Levels of a sum of two powers in two dimensions, bounded by its classical partition function

In the continuum in two dimensions, H = −∇² + V(r) (ħ = 1, mass ½), with V(r) = r² + 15r^(3/2). Bound the lowest level E for |m| = 0, 1, 2, 4, 5, 7 and 9, from integrals of the Boltzmann factor e^(−tV). Errors, in brackets, are relative to the kinetic energy.

Bounds are rounded outwards (lower ones down, upper ones up). Errors come from the printed numbers, unless stated otherwise.

Dividing out r^|m| makes each of these levels a ground state in D = 2 + 2|m| dimensions. There the classical partition function is Z = cJ/t^(D/2), with J = ∫r^(D−1) e^(−tV) dr and c = 2^(1−D)/Γ(D/2). Golden–Thompson gives e^(−tE) ≤ Z for every t (Symanzik's bound). One can instead bound the kinetic energy by the density's entropy (log-Sobolev), and then use Gibbs' variational principle. That raises the bound to E ≥ (D ln(e/2) − ln Z)/t, which is exact for an oscillator. For comparison, Hardy's inequality gives E ≥ min[V + 0.25(D − 2)²/r²]. From above, ψ = e^(−tV/2) has the energy ⟨V⟩ + 0.25t²⟨V′²⟩, where V′ = 22.5√r + 2r. Integrals are enclosed in interval arithmetic, and errors are measured from the middle of a validated node count's interval.

For m = 0, D = 2, c = 1/2 and 9.1151 < E < 9.1152, with a kinetic energy near 3.94.
- Symanzik, at t = 0.33: J ≈ 0.06625 and ln Z ≈ −2.299, so E ≥ 6.96 (55%).
- Log-Sobolev, at t = 0.25: J ≈ 0.095372, so tE is at least about 0.6137 + 1.6568, and E ≥ 9.082 (0.84%). Numerically, Gibbs' step causes 78% of the unrounded error.
- The trial state, at t = 0.25: ⟨V⟩ ≈ 5.245 and ⟨V′²⟩ ≈ 255.65, so E ≤ 9.24 (3.2%).

The log-Sobolev bound in the other sectors:
|m| | c | t | J | ln Z | lower
1 | 1/8 | 0.27 | 0.020549 | −3.3457 | 16.937 (0.50%)
2 | 1/64 | 0.285 | 0.0092417 | −5.0771 | 24.274 (0.35%)
4 | 1/12288 | 0.3 | 0.0070212 | −8.3553 | 38.079 (0.22%)
5 | 1/245760 | 0.31 | 0.00832723 | −10.17324 | 44.695 (0.18%)
7 | 1/165150720 | 0.32 | 0.024940 | −13.4982 | 57.524 (0.14%)
9 | 1/190253629440 | 0.33 | 0.12745 | −16.9450 | 69.945 (0.11%)

The other two lower bounds, the trial state's upper bound, and the true level with its uncertified kinetic energy:
|m| | Hardy | Symanzik | trial state | E between | ⟨T⟩
1 | 9.54 (101%) | 12.98 (54%) | 17.11 (1.9%) | 16.9738 and 16.9739 | 7.35
2 | 17.3 (67%) | 18.6 (54%) | 24.44 (1.2%) | 24.3105 and 24.3106 | 10.5
4 | 31.7 (39%) | 29.1 (54%) | 38.24 (0.75%) | 38.1160 and 38.1161 | 16.6
5 | 38.4 (33%) | 34.2 (54%) | 44.85 (0.62%) | 44.7301 and 44.7302 | 19.4
7 | 51.5 (24%) | 44.0 (54%) | 57.67 (0.45%) | 57.5583 and 57.5584 | 25.0
9 | 64.1 (19%) | 53.5 (54%) | 70.09 (0.36%) | 69.9793 and 69.9794 | 30.5

Hardy beats Symanzik for |m| = 4, 5, 7 and 9, but never beats log-Sobolev here.